Building a superpotential for the Cornell potential for bottomonium, one function at a time

In the continuum in three dimensions, H = −0.2∇² + V(r), in GeV and GeV⁻¹, for two quarks of mass 5, with V(r) = −0.4/r + 0.15r. Bound the lowest level E with ℓ = 0 and with ℓ = 1 by factorizing H. Errors are relative to the kinetic energy.

Bounds are rounded outwards (lower ones down, upper ones up). Errors come from the printed numbers, unless stated otherwise.

For ℓ = 0 and any φ(r), let A = d/dr − 1/r + φ. On reduced radial functions H = 0.2A†A + L, where L = V + 0.2(φ′ + 2φ/r − φ²), so E ≥ inf L (Barta), as A†A ≥ 0. If the solution of Au = 0 has a finite norm and energy, it gives the upper bound ⟨L⟩. Maximizing inf L is a convex problem. Of 32 candidate terms, each step adds the one that does best and can be rounded and proved in interval arithmetic, with near ties going to the shorter formula. A few of the others, picked by rank, are compared with it, using unrounded and uncertified optima. The tables give each step's bounds, L at a few radii, and the time to round and prove the lower bound. Errors are measured from the middle of the node count's interval.

1. Alone, √(2 + r) leaves an error of 2.7%. Using a constant instead would make it 5.7 times as large, and using 1/(5 + r) instead would make it 10 times as large. With φ = 0.74√(2 + r), L = −0.4/r − 0.21904 + 0.04048r + 0.296√(2 + r)/r + 0.074/√(2 + r) ≥ −0.0236, tightest at r ≈ 0.88. Here u = r exp(−37(2 + r)^(3/2)/75).
2. Adding r/√(25 + r²) removes 99% of the error. That gain would be 96% as large with r/(25 + r²), 84% with a constant and under 1% with 1/r. With φ = 0.7077√(2 + r) + 0.2865r/√(25 + r²), L = −0.4/r − 0.200335716 + 0.049832142r + 0.28308√(2 + r)/r − 0.08110242r√(2 + r)/√(25 + r²) + 0.07077/√(2 + r) + 0.1719/√(25 + r²) − 0.01641645r²/(25 + r²) − 0.0573r²/(25 + r²)^(3/2) ≥ −0.01432, tightest at r ≈ 0.51 and 1.7. Here u = r exp(−0.4718(2 + r)^(3/2) − 0.2865√(25 + r²)).
3. Adding a constant removes 40% of the error. That gain would be 87% as large with r/√(0.25 + r²), 64% with √(0.2 + r) and under 1% with 1/r. With φ = 0.76√(2 + r) + 0.2052r/√(25 + r²) − 0.0748, L = −0.42992/r − 0.232159008 + 0.03448r + 0.304√(2 + r)/r + 0.0227392√(2 + r) − 0.0623808r√(2 + r)/√(25 + r²) + 0.076/√(2 + r) + 0.12312/√(25 + r²) + 0.006139584r/√(25 + r²) − 0.008421408r²/(25 + r²) − 0.04104r²/(25 + r²)^(3/2) ≥ −0.014273, tightest at r ≈ 0.45 and 1.3.
4. Adding 1/(2 + r) removes 84% of the error. That gain would be 88% as large with r e^(−0.04r²). With φ = 0.866√(2 + r) + 0.069r/√(25 + r²) − 0.24504 + 0.04067/(2 + r), φ′ = 0.433/√(2 + r) + 1.725/(25 + r²)^(3/2) − 0.04067/(2 + r)² and L ≥ −0.014213, tightest at r ≈ 0.63 and 1.7.

A validated node count gives −0.014201503 < E < −0.014201502, with a kinetic energy near 0.342.
step | lower | error | upper | error | L(0.1) | L(0.52) | L(1) | L(1.7) | L(3) | time
1 | −0.0236 | 2.7% | −0.01407 | 0.038% | 0.1255 | −0.0170 | −0.0231 | −0.0121 | 0.0228 | 10 ms
2 | −0.01432 | 0.035% | −0.01420130 | 0.000059% | −0.01229 | −0.01431 | −0.01424 | −0.01431 | −0.01230 | 40 ms
3 | −0.014273 | 0.021% | −0.01420128 | 0.000065% | −0.014208 | −0.014272 | −0.014265 | −0.014227 | −0.01219 | 80 ms
4 | −0.014213 | 0.0034% | −0.0142014982 | 1.3×10⁻⁶% | −0.014140 | −0.014211 | −0.014208 | −0.014212 | −0.013918 | 0.2 s

Refitting without one term multiplies the final unrounded error by 45 (√(2 + r)), 77 (r/√(25 + r²)), 8.6 (a constant) and 6.4 (1/(2 + r)). At step 2 the dual optimum (uncertified), the lowest-energy distribution that these terms can't rule out, puts probabilities 0.521 and 0.479 at r ≈ 0.514 and 1.71. Its ⟨r⟩ ≈ 1.09 and ⟨V⟩ ≈ −0.354 compare with the true 1.09 and −0.356.

For ℓ = 1, L = V + 0.2(φ′ + 4φ/r − φ²).

1. Alone, √(0.5 + r) leaves an error of 2.7%. Using a constant instead would make it 7.6 times as large, and using 1/(5 + r) instead would make it 12 times as large. With φ = 0.72√(0.5 + r), L = −0.4/r − 0.05184 + 0.04632r + 0.576√(0.5 + r)/r + 0.072/√(0.5 + r) ≥ 0.3416, tightest at r ≈ 2.0. Here u = r² exp(−0.48(0.5 + r)^(3/2)).
2. Adding r/√(0.25 + r²) removes 89% of the error. That gain would be 99% as large with r e^(−r). With φ = 0.84√(0.5 + r) − 0.196r/√(0.25 + r²), L = −0.4/r − 0.07056 + 0.00888r + 0.672√(0.5 + r)/r + 0.065856r√(0.5 + r)/√(0.25 + r²) + 0.084/√(0.5 + r) − 0.196/√(0.25 + r²) − 0.0076832r²/(0.25 + r²) + 0.0392r²/(0.25 + r²)^(3/2) ≥ 0.34802, tightest at r ≈ 2.3. Here u = r² exp(0.196√(0.25 + r²) − 0.56(0.5 + r)^(3/2)).
3. Adding r e^(−0.5r) removes 61% of the error. That gain would be 89% as large with r e^(−r²). With φ = 0.844√(0.5 + r) − 0.17r/√(0.25 + r²) − 0.0418r e^(−0.5r), φ′ = 0.422/√(0.5 + r) − 0.34/(1 + 4r²)^(3/2) + 0.0209(r − 2)e^(−0.5r) and L ≥ 0.34852, tightest at r ≈ 1.2 and 2.5.

A validated node count gives 0.34883462 < E < 0.34883463, with a kinetic energy near 0.269.
step | lower | error | upper | error | L(0.5) | L(1.3) | L(2) | L(2.9) | L(4) | time
1 | 0.3416 | 2.7% | 0.34899 | 0.058% | 0.3953 | 0.3488 | 0.3417 | 0.3498 | 0.3729 | 10 ms
2 | 0.34802 | 0.30% | 0.3488383 | 0.0014% | 0.35514 | 0.34900 | 0.34820 | 0.34863 | 0.35295 | 30 ms
3 | 0.34852 | 0.12% | 0.3488369 | 0.00085% | 0.3624 | 0.34855 | 0.34856 | 0.34856 | 0.34919 | 60 ms

At step 3 the dual optimum (uncertified), the lowest-energy distribution that these terms can't rule out, puts probabilities 0.4159 and 0.5841 at r ≈ 1.204 and 2.652. Its ⟨r⟩ ≈ 2.05 and ⟨V⟩ ≈ 0.0812 compare with the true 2.06 and 0.0803.

These factorizations alone put the excitation energy between 0.36272 and 0.36305.